Raising a lower bound with cutting planes, one fixed square at a time: 3 electrons in 3 orbitals of the radical N=[S]N with its H4–N1–S–N3 dihedral at 180°

The radical H₃N₂S (SMILES N=[S]N, with its heavy atoms numbered from the left), turned about its N1–S bond so that the dihedral H4–N1–S–N3 is 180° (from 169°). Bond lengths in Å: N1–S 1.57. We keep 3 electrons in 3 localized ROHF/def2-SVP orbitals of the doublet, and freeze the other 30. Filled in the mean field: 1 = σ(N1–S). Half filled: 2 = π*(N1–S). Empty: 3 = σ*(N1–S).

Let a_p and b_p remove an up and a down electron from orbital p, and E_pq = a_p†a_q + b_p†b_q. Then H = Σ h_pq E_pq + ½ Σ (pq|rs) (E_pq E_rs − δ_qr E_ps) is defined by these rounded integrals, with h_pq = h_qp and (pq|rs) = (qp|rs) = (rs|pq). Any others are set to zero. That can drop small repulsion integrals, apart from their mean field, which we add to h. With that and the rounding, this H is only a model of the active space. Energies are in millihartree.
h11 = −2149, h22 = −1327, h33 = −1047, h12 = 5, h13 = −167, h23 = 4
(11|11) = 742, (11|22) = 491, (11|33) = 592, (22|22) = 500, (22|33) = 455, (33|33) = 537
(12|12) = 25, (13|13) = 138, (23|23) = 24
(11|12) = −3, (11|13) = 84, (11|23) = −3, (22|12) = −2, (22|13) = 92, (22|23) = −2, (33|13) = 60, (33|23) = −2
(12|13) = −2, (12|23) = 19

E₀ is the lowest energy of this finite-basis H for N↑ = 2 up and N↓ = 1 down electrons. Write u_p = a_p†a_p and d_p = b_p†b_p for the occupations. ⟨H⟩ is linear in the moments, the expectation values of normal-ordered products, which make up the reduced density matrices (RDMs). As H is real, we can take the state to be real, so that a product and its adjoint have the same moment. Minimizing ⟨H⟩ over all values of the moments that meet a chosen set of necessary conditions is a semidefinite program, and gives a lower bound (the variational 2-RDM method, or bootstrap).

The N-representability conditions that we impose are:
- Sum rules: ⟨(N↑ − 2)X⟩ = ⟨(N↓ − 1)X⟩ = 0, where X is 1, a_p†a_q or b_p†b_q.
- Box bounds: a product of occupations has a moment between 0 and 1, and any other moment is within ±0.5.
- ⟨A†A⟩ ≥ 0 for each single operator A that is a product of one or two creators or annihilators.
- The square O†O has ⟨O†O⟩ ≥ 0 for every real combination O of the operators in a chosen basis, so that their moment matrix ⟨A†B⟩ is positive semidefinite. It has a block for each way of changing N↑ and N↓: a†a (with b†b and 1), a†b, b†a, aa, ba, bb, a†a†, a†b†, b†b†, a, b, a† and b†. Complete blocks give the P (pair), Q (hole pair) and G (particle–hole) conditions.

This H is small enough to diagonalize, so we do that first. To make a trial state, we take the main kets of the exact lowest state, and optimize and round their amplitudes. This trial state, which we don't normalize, gives an upper bound. In its kets, pq creates the singlet pair a_p†b_q† + a_q†b_p†, pp creates a_p†b_p†, and a lone p creates a_p†.
ψ = 100|11 2⟩ − 7|33 2⟩ + 2|23 1⟩ + |13 2⟩
Its energy is U ≈ −3936.538, and its correlation energy, counted from its first ket, is 10.5. The orbitals hold 1.99, 1.00 and 0.01 electrons. By the gap we mean U minus the lower bound, and by a gain or loss a rise or fall of the lower bound. We also solve with complete blocks beforehand, and use that bound and E₀ to judge our progress and decide when to stop.

We start with the operators that act only within orbitals {1, 3} or {2}:
Complete blocks: a, b, a†, b†
Block a†a: all but a1†a2, a2†a1, a2†a3, a3†a2, b1†b2, b2†b1, b2†b3 and b3†b2
Block a†b: a1†b1, a1†b3, a2†b2, a3†b1, a3†b3
Block b†a: b1†a1, b1†a3, b2†a2, b3†a1, b3†a3
Block aa: a3a1
Block ba: b1a1, b3a1, b2a2, b1a3, b3a3
Block bb: b3b1
Block a†a†: a1†a3†
Block a†b†: a1†b1†, a1†b3†, a2†b2†, a3†b1†, a3†b3†
Block b†b†: b1†b3†
The bound is then −3952.67.

Instead of enlarging the basis, we now add cutting planes: single conditions ⟨O†O⟩ ≥ 0, in which O has up to 3 terms with fixed coefficients. The most violated cut on a few operators is the lowest eigenvector of their moment matrix at the minimizer. We also try 1 − θ times that matrix plus θ times the trial state's, which favours an O that nearly annihilates ψ. The eigenvectors are scaled and rounded to integers.

If the square averages to −v at the minimizer and to s in ψ, then moving the minimizer a fraction v/(v + s) of the way to ψ satisfies the cut. So its gain has the ceiling gap × v/(v + s). At each step we search all the operators, in the basis or not, for small sets that give a violated cut, and shortlist up to ten by cheap estimates that use ψ. We make their cuts for θ = 0, 0.5, 0.8 and 0.95, and discard any that the minimizer satisfies. We try the rest by solving again, and keep the best. Those that we show or work through are picked afterwards: the winner, and a random sample that favours cuts from the same set. Choices are made before rounding, and ties or very near ties are broken arbitrarily. Gains, losses and computed bounds follow from the rounded gaps, so a very small gain or loss shows as zero. Moments, matrix entries, weights and other diagnostics are each rounded from unrounded values, so they can disagree in the last digits, or show as zero when small. Numbers are computed in floating point unless they are called proved. Proved bounds are rounded outwards, and the windows between them come from the printed numbers, as do percentages. By the minimizer we mean the optimal moments, taken near their analytic centre if they aren't unique.

The dual solution is a certificate: it writes ⟨H⟩ as the bound plus nonnegative terms, such as weighted squares. A term's slack is its value in ψ, so the slacks add up to the gap and show where the bound, or ψ, falls short. In a tight certificate, an operator's square can therefore have a large weight only if the operator nearly annihilates ψ. A certificate's split into squares isn't unique, so squares that we quote in different places can come from different splits.

Step 1. The gap is 16.13. We try 10 cuts, and show 5.
Terms with most slack, taking at most one from each block: 4.0(0.5 − ⟨a1†b3†b1a2⟩) has 2.0; 4.0(0.5 − ⟨a1†b1†b3a2⟩) has 2.0.
The minimizer has ⟨a1†b2†b1a3⟩ = 0.5 (0.00 in ψ; coefficient −4 in ⟨H⟩, counting every term with this moment). For A = a1†b1 and B = a3†b2,
⟨A†A⟩ = ⟨d1⟩ − ⟨u1d1⟩ = 0.00
⟨A†B⟩ = −⟨a1†b2†b1a3⟩ = −0.5, ⟨B†B⟩ = ⟨d2⟩ − ⟨u3d2⟩ = 0
In ψ, these entries are 0.00; 0, 0.
θ | O | ⟨O†O⟩ | in ψ | ceiling | gain
0 | A + B | −1.0 | <0.01 | 16.1 | 2.00
0.8 | 2 a2†a1 − b1†b3 + d3 | −4.0 | 0.01 | 16.1 | 3.99
0.5 | a1†b1 + a1†b2 | −1.1 | <0.01 | 16.1 | 1.05
0.8 | 2 b3a1 − b2a1 + b3a2 | −4.0 | 0.01 | 16.1 | 1.99
0.5 | a1†b3† − a2†b1† + a3†b1† | −2.1 | <0.01 | 16.1 | 2.04
We keep the square of 2 a2†a1 − b1†b3 + d3. Since b1†b3 puts an electron into the nearly full σ(N1–S), it nearly annihilates ψ, and its square averages to only 0.0050 there.

Step 2. The gap is 12.14. We try 9 cuts, and show 5.
Slack in each block or other part of the certificate, leaving out any that rounds to zero: box bounds 12.0, b 0.1.
The minimizer has ⟨u3b1†b2⟩ = −0.5 (0.00 in ψ; coefficient 0 in ⟨H⟩). For A = b1a3 and B = b2a3,
⟨A†A⟩ = ⟨u3d1⟩ = 0.00
⟨A†B⟩ = ⟨u3b1†b2⟩ = −0.5, ⟨B†B⟩ = ⟨u3d2⟩ = 0.00
In ψ, these entries are 0.00; 0, 0.00.
θ | O | ⟨O†O⟩ | in ψ | ceiling | gain
0 | A + B | −1.0 | <0.01 | 12.1 | 2.05
0 | a1†b1 + a1†b2 + a2†b3 | −2.1 | <0.01 | 12.1 | 3.00
0 | a1†b1 + a2†b3 | −1.0 | <0.01 | 12.1 | 2.00
0 | a1†b3† − a2†b1† | −1.0 | <0.01 | 12.1 | 1.99
0.95 | a1†b3† − a2†b1† + a3†b1† | −2.1 | <0.01 | 12.1 | 2.04
We keep the square of a1†b1 + a1†b2 + a2†b3. Since a2†b3 takes an electron from the nearly empty σ*(N1–S), it nearly annihilates ψ, and its square averages to about 0 there.

Step 3. The gap is 9.14. We try 13 cuts, and show 4.
Terms with most slack: 4.0(0.5 − ⟨a1†b2†b1a3⟩) has 2.0; 4.0(0.5 − ⟨a1†b1†b2a3⟩) has 2.0.
The minimizer has ⟨a1†b2†b1a3⟩ = 0.5 (0.00 in ψ; coefficient −4 in ⟨H⟩) and ⟨u3b1†b2⟩ = −0.5 (0.00 in ψ; coefficient 0 in ⟨H⟩). For A = b2a1, B = b1a3 and C = b2a3,
⟨A†A⟩ = ⟨u1d2⟩ = 0.00
⟨A†B⟩ = ⟨a1†b2†b1a3⟩ = 0.5, ⟨B†B⟩ = ⟨u3d1⟩ = 0.00
⟨A†C⟩ = ⟨d2a1†a3⟩ = 0, ⟨B†C⟩ = ⟨u3b1†b2⟩ = −0.5, ⟨C†C⟩ = ⟨u3d2⟩ = 0.00
In ψ, these entries are 0.00; 0, 0.00; 0, 0, 0.00.
θ | O | ⟨O†O⟩ | in ψ | ceiling | gain
0 | A − B − C | −2.0 | <0.01 | 9.1 | 3.04
0.8 | a1†a3 − b1†b2 | −1.0 | 0.01 | 9.0 | 1.98
0 | 2 u3 + 2 b1†b2 − a3†a1 | −5.0 | 1.0 | 7.6 | 1.56
0 | a1†b1 + a3†b2 | −1.0 | <0.01 | 9.1 | 1.99
We keep the square of b2a1 − b1a3 − b2a3.

Step 4. The gap is 6.10. We try 10 cuts, and show 4.
Terms with most slack: 4.0(0.5 − ⟨a1†b1†b2a3⟩) has 2.0; 2.0(0.5 − ⟨u1b2†b3⟩) has 1.0; 2.0(0.5 − ⟨d1a1†a2⟩) has 1.0.
The minimizer has ⟨d1a1†a2⟩ = 0.5 (0.00 in ψ; coefficient −6 in ⟨H⟩) and ⟨d1a2†a3⟩ = 0.5 (0.00 in ψ; coefficient −6 in ⟨H⟩). For A = a1†b1†, B = a2†b1† and C = a3†b1†,
⟨A†A⟩ = 1 − ⟨u1⟩ − ⟨d1⟩ + ⟨u1d1⟩ = 0.01
⟨A†B⟩ = −⟨a1†a2⟩ + ⟨d1a1†a2⟩ = 0.50, ⟨B†B⟩ = 1 − ⟨u2⟩ − ⟨d1⟩ + ⟨u2d1⟩ = 0.00
⟨A†C⟩ = −⟨a1†a3⟩ + ⟨d1a1†a3⟩ = 0.00, ⟨B†C⟩ = −⟨a2†a3⟩ + ⟨d1a2†a3⟩ = 0.525, ⟨C†C⟩ = 1 − ⟨u3⟩ − ⟨d1⟩ + ⟨u3d1⟩ = 0.00
In ψ, these entries are 0.00; 0, 0.00; 0.00, 0, 0.00.
θ | O | ⟨O†O⟩ | in ψ | ceiling | gain
0 | A − B + C | −2.0 | <0.01 | 6.1 | 2.04
0.95 | 2B − 2C − A | −6.2 | <0.01 | 6.1 | 1.54
0.8 | a1†b1 + a2†b1 + a2†b3 | −2.0 | <0.01 | 6.1 | 2.00
0.95 | a2†b1† − a3†b1† | −1.0 | <0.01 | 6.1 | 1.04
We keep the square of a1†b1† − a2†b1† + a3†b1†.

Step 5. The gap is 4.06. We try 19 cuts, and show 7.
The minimizer has ⟨u1b2†b3⟩ = 0.5 (0.00 in ψ; coefficient −6 in ⟨H⟩) and ⟨a1†b3†b1a2⟩ = 0.5 (0.00 in ψ; coefficient −4 in ⟨H⟩). For A = a1†b2†, B = a1†b3† and C = a2†b1†,
⟨A†A⟩ = 1 − ⟨u1⟩ − ⟨d2⟩ + ⟨u1d2⟩ = 0.01
⟨A†B⟩ = −⟨b2†b3⟩ + ⟨u1b2†b3⟩ = 0.50, ⟨B†B⟩ = 1 − ⟨u1⟩ − ⟨d3⟩ + ⟨u1d3⟩ = 0.00
⟨A†C⟩ = ⟨a1†b2†b1a2⟩ = 0.00, ⟨B†C⟩ = ⟨a1†b3†b1a2⟩ = 0.5, ⟨C†C⟩ = 1 − ⟨u2⟩ − ⟨d1⟩ + ⟨u2d1⟩ = 0.00
In ψ, these entries are 0.005; 0, 0.00; 0.00, 0, 0.00.
θ | O | ⟨O†O⟩ | in ψ | ceiling | gain
0 | A − B + C | −2.0 | 0.01 | 4.0 | 1.99
0.8 | 2B − A − C | −4.0 | 0.01 | 4.0 | 2.00
0.95 | 28 b1†b2 − a3†a1 | −27 | 1.3 | 3.9 | 1.89
0.8 | a1†b1 + a2†b3 | −1.0 | <0.01 | 4.1 | 1.00
0.5 | 4 a1†b2 + a3†b1 | −3.0 | 1.0 | 3.0 | 1.51
0.8 | 5 b1†a1 − 4 b1†a3 − b2†a1 | −7.8 | 1.1 | 3.6 | 1.54
0.95 | 28 b2a3 − b1a1 | −27 | 1.3 | 3.9 | 1.89
We keep the square of 2 a1†b3† − a1†b2† − a2†b1†.

Step 6. The gap is 2.064. We try 20 cuts, and show 8.
The minimizer has ⟨a1†b1†b2a3⟩ = 0.5 (0.00 in ψ; coefficient −4 in ⟨H⟩). For A = a1†b2 and B = a3†b1,
⟨A†A⟩ = ⟨d2⟩ − ⟨u1d2⟩ = 0
⟨A†B⟩ = −⟨a1†b1†b2a3⟩ = −0.5, ⟨B†B⟩ = ⟨d1⟩ − ⟨u3d1⟩ = 0.99
In ψ, these entries are 0; 0, 0.99.
θ | O | ⟨O†O⟩ | in ψ | ceiling | gain
0 | 2A + B | −1.0 | 1.0 | 1.03 | 1.006
0.5 | 4A + B | −3.0 | 1.0 | 1.55 | 1.503
0.8 | 8A + B | −7.0 | 1.0 | 1.81 | 1.751
0.95 | 29A + B | −28 | 1.0 | 1.99 | 1.931
0.95 | 23 a1†a3 − b2†b1 | −19 | 3.6 | 1.74 | 1.667
0.95 | 28 b1†b2 − a3†a1 | −27 | 1.3 | 1.97 | 1.892
0.8 | 8 b2a3 − b1a1 | −7.0 | 1.0 | 1.81 | 1.741
0.5 | 4 a1†b1† − a3†b2† | −2.9 | 1.1 | 1.50 | 1.462
We keep the square of 29 a1†b2 + a3†b1.

Step 7. The gap is 0.133. We try 13 cuts, and show 5.
The minimizer has ⟨a1†b1†b2a3⟩ = 0.017 (0.000 in ψ; coefficient −4 in ⟨H⟩). For A = a1†b2 and B = a3†b1,
⟨A†A⟩ = ⟨d2⟩ − ⟨u1d2⟩ = 0
⟨A†B⟩ = −⟨a1†b1†b2a3⟩ = −0.0171, ⟨B†B⟩ = ⟨d1⟩ − ⟨u3d1⟩ = 0.99
In ψ, these entries are 0; 0, 0.99.
θ | O | ⟨O†O⟩ | in ψ | ceiling | gain
0 | 40A + B | −0.38 | 1.0 | 0.037 | 0.019
0.95 | u1 − d1 − b3†b2 | −0.0047 | 0.0010 | 0.110 | 0.000
0 | b2a1 − b3a1 | −0.0054 | 0.00050 | 0.122 | 0.000
0.95 | 3 a2†b2† − a2†b1† | −0.012 | 0.0004 | 0.129 | 0.000
0.8 | 13 a1†b1† − 9 a2†b1† + a3†b3† | −0.68 | 0.040 | 0.126 | 0.000
We keep the square of 40 a1†b2 + a3†b1.

With 7 cuts, the bound is −3936.652 and the gap is 0.114. We stop here, because our limited search finds no candidate that gains much, though a wider one might. These are the cuts' weights in the final certificate, and what each is now worth:
step | gain when added | weight now | loss if removed now
1 | 3.99 | 1.0 | 3.99
2 | 3.00 | 1.0 | 2.047
3 | 3.04 | 2.0 | 4.00
4 | 2.04 | 1.0 | 2.038
5 | 2.00 | 0.50 | 1.993
6 | 1.931 | 0 | 0.000
7 | 0.019 | 0.050 | 0.019
Putting the cuts' terms into the basis instead (7 more operators), so that the solver can choose the coefficients, leaves a gap of 0.034.

For comparison, we can always take the most violated cut that we find, with θ = 0. That gives these cuts and gaps: a1†b1 + a1†b2 + a2†b1 → 14.08; a2†b1† − a2†b2† − a3†b1† → 12.05; b2a1 − b3a1 − b2a2 → 10.05; a1†b3† − a2†b1† − a3†b1† → 8.05; b2a1 + b3a1 − b2a2 → 7.05; a1†b3† − a2†b1† + a3†b1† → 6.05; a1†b1 + a3†b2 → 4.05. After as many cuts, the search above had 0.114.

Completing every block, which gives all of P, Q and G, would leave a gap of 0.033. Adding the T1 and T2 conditions as well, ⟨O†O + OO†⟩ ≥ 0 for every cubic O, would leave 0.033.

The sum-of-squares certificate for the conditions that we chose, rounded to rational numbers and verified in exact arithmetic, proves E₀ ≥ −3936.652.

With the trial state, we have proved −3936.652 ≤ E₀ ≤ −3936.538, a window of 0.114, or 1.1% of ψ's correlation energy. Our earlier diagonalization gave E₀ ≈ −3936.571, so the lower bound is off by 0.081 and the upper by 0.033.